Which excitation classes a density-matrix bound needs: nitrososilylene (HSiNO), (6e, 6o)

The model geometry is planar Cs, with these bond lengths in Å: Si–N 1.68; N–O 1.16; Si–H 1.43. Angles: Si–N–O 180°, H–Si–N 91°. H is the Coulomb Hamiltonian of 6 electrons in the 6 natural orbitals of a ¹A′ CASSCF/cc-pVDZ solution, with 12 inner orbitals (10 a′, 2 a″) kept full. This finite model is defined by its integrals in double precision, and its lower bounds say nothing about the continuum.

Orbitals (Cs labels; main atomic weights):
1 (a′): σ(N–O); O 2p 57%, N 2p 32%
2 (a″): π(Si–N); N 2p 74%, Si 3p 24%
3 (a′): in-plane π(N–O); O 2p 58%, N 2p 41%
4 (a′): in-plane π*(N–O); N 2p 54%, O 2p 40%
5 (a″): π*(Si–N); Si 3p 55%, N 2p 21%, non-valence 19%
6 (a′): σ*(N–O); O 2p 32%, N 2p 31%, N 2s 19%

The determinant Φ with occupations |222000⟩ lies at −418.6824 hartree. E is H's lowest singlet eigenvalue, in millihartree (mEh) from there, and −E will be called the correlation energy. If operators are sorted by whether each index is filled or empty in Φ, which classes tighten the lower bound?

Energy bounds are rounded outwards (lower ones down, upper ones up). The gaps and percentages that follow come from the printed numbers.

⟨H⟩ is linear in the one- and two-electron density matrices (the moments), so its minimum under conditions that every state obeys is a lower bound, here certified in interval arithmetic. The minimizing moments are called the optimum. With annihilators a, occupations n = a†a and their total N, ⟨B†B⟩ ≥ 0 for any linear combination B of monomials aa (D), a†a† (Q) or a†a (G). For aaa (T1) or a†aa (T2), the three-electron terms cancel in ⟨B†B + BB†⟩ ≥ 0. The moments are spin-invariant, and obey the sum rules ⟨X(N − 6)⟩ = ⟨XS_z⟩ = 0 for X = 1 or a†a.

Full CI (95 ¹A′ functions) gives a state Ψ with the leading weights |222000⟩ 0.929, |220200⟩ 0.029, |202020⟩ 0.019, |121101⟩ 0.011, |022002⟩ 0.0042, |211110⟩ 0.0026 and occupations 1.976, 1.955, 1.923, 0.077, 0.045, 0.024. Ψ proves E ≤ −116.270 and is numerically exact, so a lower bound's gap to that is its own slack. DQG gives E ≥ −122.76 in 0.2 s, a gap of 6.49 mEh, or 5.6% of the correlation energy.

Write o for an annihilator on the filled orbitals 1, 2 and 3, and v for one on the empty 4, 5 and 6. The column Φ has ⟨B†B⟩, or ⟨B†B + BB†⟩, in Φ for a monomial B on distinct spin orbitals. Moments are uncertified. Barring one class of monomials from the B of DQG gives:
class | monomials | Φ | E ≥ without it | factor on the gap
oo (D) | C(6,2) = 15 | 1 | −127.01 | ×1.65
ov (D) | 6×6 = 36 | 0 | −123.41 | ×1.10
vv (D) | C(6,2) = 15 | 0 | −127.01 | ×1.65
o†o† (Q) | C(6,2) = 15 | 0 | −125.45 | ×1.41
o†v† (Q) | 6×6 = 36 | 0 | −123.32 | ×1.09
v†v† (Q) | C(6,2) = 15 | 1 | −125.45 | ×1.41
o†o (G) | 6×6 = 36 | 0 | −160.2 | ×6.77
o†v (G) | 6×6 = 36 | 0 | −515 | ×61.4
v†o (G) | 6×6 = 36 | 1 | −515 | ×61.4
v†v (G) | 6×6 = 36 | 0 | −153.7 | ×5.77

Without vv, the optimum violates D, for example on orbitals 2 [π(Si–N)], 4 [in-plane π*(N–O)] and 5 [π*(Si–N)]. Take B₁ = a₂↓a₂↑, B₂ = a₄↓a₄↑ and B₃ = a₅↓a₅↑.
rounded mean of | Ψ | optimum
B₁†B₁ = n₂↑n₂↓ | 0.975 | 0.971
B₂†B₂ = n₄↑n₄↓ | 0.031 | 0.032
B₃†B₃ = n₅↑n₅↓ | 0.020 | 0.020
B₁†B₂ = a†₂↑a†₂↓a₄↓a₄↑ | −0.016 | −0.044
B₁†B₃ = a†₂↑a†₂↓a₅↓a₅↑ | −0.140 | −0.150
B₂†B₃ = a†₄↑a†₄↓a₅↓a₅↑ | 0.003 | −0.015
For B = B₁ + 2B₂ + 4B₃, the last column gives ⟨B†B⟩ = 0.971 + 4×0.032 + 16×0.020 − 4×0.044 − 8×0.150 − 16×0.015 = −0.197, against 0.283 in Ψ.

Without o†o†, the optimum violates Q, for example on orbitals 2 [π(Si–N)], 3 [in-plane π(N–O)] and 4 [in-plane π*(N–O)]. Take B₁ = a†₄↑a†₄↓, B₂ = a†₃↑a†₃↓ and B₃ = a†₂↑a†₂↓.
rounded mean of | Ψ | optimum
B₁†B₁ = (1−n₄↑)(1−n₄↓) = 1 − n₄↑ − n₄↓ + n₄↑n₄↓ | 0.954 | 0.953
B₂†B₂ = (1−n₃↑)(1−n₃↓) = 1 − n₃↑ − n₃↓ + n₃↑n₃↓ | 0.031 | 0.032
B₃†B₃ = (1−n₂↑)(1−n₂↓) = 1 − n₂↑ − n₂↓ + n₂↑n₂↓ | 0.020 | 0.022
B₁†B₂ = a₄↓a₄↑a†₃↑a†₃↓ = a†₃↑a†₃↓a₄↓a₄↑ | −0.171 | −0.183
B₁†B₃ = a₄↓a₄↑a†₂↑a†₂↓ = a†₂↑a†₂↓a₄↓a₄↑ | −0.016 | −0.059
B₂†B₃ = a₃↓a₃↑a†₂↑a†₂↓ = a†₂↑a†₂↓a₃↓a₃↑ | 0.003 | −0.011
For B = B₁ + 3B₂ + 2B₃, the last column gives ⟨B†B⟩ = 0.953 + 9×0.032 + 4×0.022 − 6×0.183 − 4×0.059 − 12×0.011 = −0.137, against 0.259 in Ψ.

Without o†v, the optimum violates G, for example on orbitals 1 [σ(N–O)], 2 [π(Si–N)], 5 [π*(Si–N)] and 6 [σ*(N–O)]. Take B₁ = a†₅↑a₂↑, B₂ = a†₅↓a₂↓ and B₃ = a†₁↑a₆↑.
rounded mean of | Ψ | optimum
B₁†B₁ = n₂↑(1−n₅↑) = n₂↑ − n₂↑n₅↑ | 0.977 | 0.908
B₂†B₂ = n₂↓(1−n₅↓) = n₂↓ − n₂↓n₅↓ | 0.977 | 0.908
B₃†B₃ = (1−n₁↑)n₆↑ = n₆↑ − n₁↑n₆↑ | 0.011 | 0.092
B₁†B₂ = a†₂↑a₅↑a†₅↓a₂↓ = −a†₂↑a†₅↓a₅↑a₂↓ | 0.001 | 0.000
B₁†B₃ = a†₂↑a₅↑a†₁↑a₆↑ = −a†₁↑a†₂↑a₆↑a₅↑ | −0.011 | −0.289
B₂†B₃ = a†₂↓a₅↓a†₁↑a₆↑ = −a†₁↑a†₂↓a₆↑a₅↓ | −0.025 | −0.289
For B = B₁ + B₂ + 3B₃, the last column gives ⟨B†B⟩ = 0.908 + 0.908 + 9×0.092 + 2×0.000 − 6×0.289 − 6×0.289 = −0.824, against 1.839 in Ψ.

Now add one three-index class to DQG. An eigenvalue is the least value of a condition's mean square over B with coefficients of norm 1, here at the DQG optimum (– if above −10⁻⁵).
class | monomials | Φ | eigenvalue | E ≥ | gap closed
ooo (T1) | C(6,3) = 20 | 1 | – | −122.76 | 0%
oov (T1) | C(6,2)×6 = 90 | 0 | −0.0044 | −120.00 | 43%
ovv (T1) | 6×C(6,2) = 90 | 0 | −0.0036 | −119.90 | 44%
vvv (T1) | C(6,3) = 20 | 1 | – | −122.76 | 0%
o†oo (T2) | 6×C(6,2) = 90 | 0 | −0.00063 | −122.73 | 0.5%
o†ov (T2) | 6×6×6 = 216 | 0 | −0.0045 | −120.37 | 37%
o†vv (T2) | 6×C(6,2) = 90 | 1 | – | −122.76 | 0%
v†oo (T2) | 6×C(6,2) = 90 | 1 | – | −122.76 | 0%
v†ov (T2) | 6×6×6 = 216 | 0 | −0.0039 | −119.96 | 43%
v†vv (T2) | 6×C(6,2) = 90 | 0 | −0.00082 | −122.75 | 0.2%

Within ovv, the DQG optimum violates T1, for example on orbitals 2 [π(Si–N)], 3 [in-plane π(N–O)], 4 [in-plane π*(N–O)] and 5 [π*(Si–N)]. Take B₁ = a₅↓a₅↑a₃↑ and B₂ = a₅↑a₄↓a₂↑ (braces are anticommutators).
rounded mean of | Ψ | DQG
{B₁†, B₁} = n₃↑n₅↑n₅↓ + (1−n₃↑)(1−n₅↑)(1−n₅↓) = 1 − n₃↑ − n₅↑ − n₅↓ + n₃↑n₅↑ + n₃↑n₅↓ + n₅↑n₅↓ | 0.0551 | 0.0575
{B₂†, B₂} = n₂↑n₄↓n₅↑ + (1−n₂↑)(1−n₄↓)(1−n₅↑) | 0.0009 | 0.0005
{B₁†, B₂} = −[n₅↑ + (1−n₅↑)]a†₃↑a†₅↓a₄↓a₂↑ = −a†₃↑a†₅↓a₄↓a₂↑ | −0.0059 | −0.0135
In the last column the cross term's size exceeds the Cauchy–Schwarz limit √(0.0575×0.0005) = 0.0054. For B = B₁ + 3B₂, ⟨B†B + BB†⟩ = 0.0575 + 9×0.0005 − 6×0.0135 = −0.0190, against 0.0278 in Ψ. Alone, this 2×2 block gives E ≥ −122.51, closing 3.9% of the gap.

Two classes in the same B also bring their cross terms. The best six of the 21 pairs within T1 or T2:
pair | their separate shares | E ≥ | gap closed
o†ov with v†vv | 37% and 0.2% | −118.87 | 60%
o†oo with v†ov | 0.5% and 43% | −118.87 | 60%
oov with ovv | 43% and 44% | −118.89 | 60%
o†ov with v†ov | 37% and 43% | −119.04 | 57%
ovv with ooo | 44% and 0% | −119.46 | 51%
o†vv with v†ov | 0% and 43% | −119.48 | 51%

Across o†ov and v†vv, the DQG optimum violates T2, for example on orbitals 2 [π(Si–N)], 3 [in-plane π(N–O)], 4 [in-plane π*(N–O)] and 5 [π*(Si–N)]. Take B₁ = a†₄↓a₅↓a₅↑ and B₂ = a†₃↑a₅↑a₂↑.
rounded mean of | Ψ | DQG
{B₁†, B₁} = (1−n₄↓)n₅↑n₅↓ + n₄↓(1−n₅↑)(1−n₅↓) = n₄↓ − n₄↓n₅↑ − n₄↓n₅↓ + n₅↑n₅↓ | 0.0553 | 0.0564
{B₂†, B₂} = n₂↑(1−n₃↑)n₅↑ + (1−n₂↑)n₃↑(1−n₅↑) | 0.0012 | 0.0005
{B₁†, B₂} = −[n₅↑ + (1−n₅↑)]a†₃↑a†₅↓a₄↓a₂↑ = −a†₃↑a†₅↓a₄↓a₂↑ | −0.0059 | −0.0135
In the last column the cross term's size exceeds the Cauchy–Schwarz limit √(0.0564×0.0005) = 0.0053. For B = B₁ + 3B₂, ⟨B†B + BB†⟩ = 0.0564 + 9×0.0005 − 6×0.0135 = −0.0201, against 0.0307 in Ψ. Alone, this 2×2 block gives E ≥ −122.46, closing 4.6% of the gap.

Across o†oo and v†ov, the DQG optimum violates T2, for example on orbitals 2 [π(Si–N)], 3 [in-plane π(N–O)], 4 [in-plane π*(N–O)] and 5 [π*(Si–N)]. Take B₁ = a†₂↓a₃↓a₃↑ and B₂ = a†₅↑a₄↑a₃↑.
rounded mean of | Ψ | DQG
{B₁†, B₁} = (1−n₂↓)n₃↑n₃↓ + n₂↓(1−n₃↑)(1−n₃↓) = n₂↓ − n₂↓n₃↑ − n₂↓n₃↓ + n₃↑n₃↓ | 0.0505 | 0.0522
{B₂†, B₂} = n₃↑n₄↑(1−n₅↑) + (1−n₃↑)(1−n₄↑)n₅↑ | 0.0015 | 0.0014
{B₁†, B₂} = [n₃↑ + (1−n₃↑)]a†₃↓a†₅↑a₄↑a₂↓ = a†₃↓a†₅↑a₄↑a₂↓ | 0.0059 | 0.0135
In the last column the cross term's size exceeds the Cauchy–Schwarz limit √(0.0522×0.0014) = 0.0085. For B = B₁ − 3B₂, ⟨B†B + BB†⟩ = 0.0522 + 9×0.0014 − 6×0.0135 = −0.0162, against 0.0286 in Ψ. Alone, this 2×2 block gives E ≥ −122.67, closing 1.4% of the gap.

From the best pair, classes are added according to the eigenvalue that they expose at the last optimum.
added | eigenvalue | spin-adapted operators | E ≥ | gap over −E | DQG gap closed | seconds
o†ov, v†vv | −0.0063 | 117 | −118.87 | 2.2% | 60% | 0.3
v†ov | −0.0011 | 198 | −118.38 | 1.8% | 67% | 0.5
v†oo | −0.0011 | 234 | −117.159 | 0.76% | 86% | 0.6
o†oo | −0.00048 | 270 | −116.784 | 0.44% | 92% | 0.9
o†vv | −0.00013 | 306 | −116.634 | 0.31% | 94% | 1.0
ooo, oov, ovv, vvv | not calculated | 396 | −116.633 | 0.31% | 94% | 1.2

With 30% of the operators, o†ov and v†vv bring 63% of what all of T1 and T2 bring.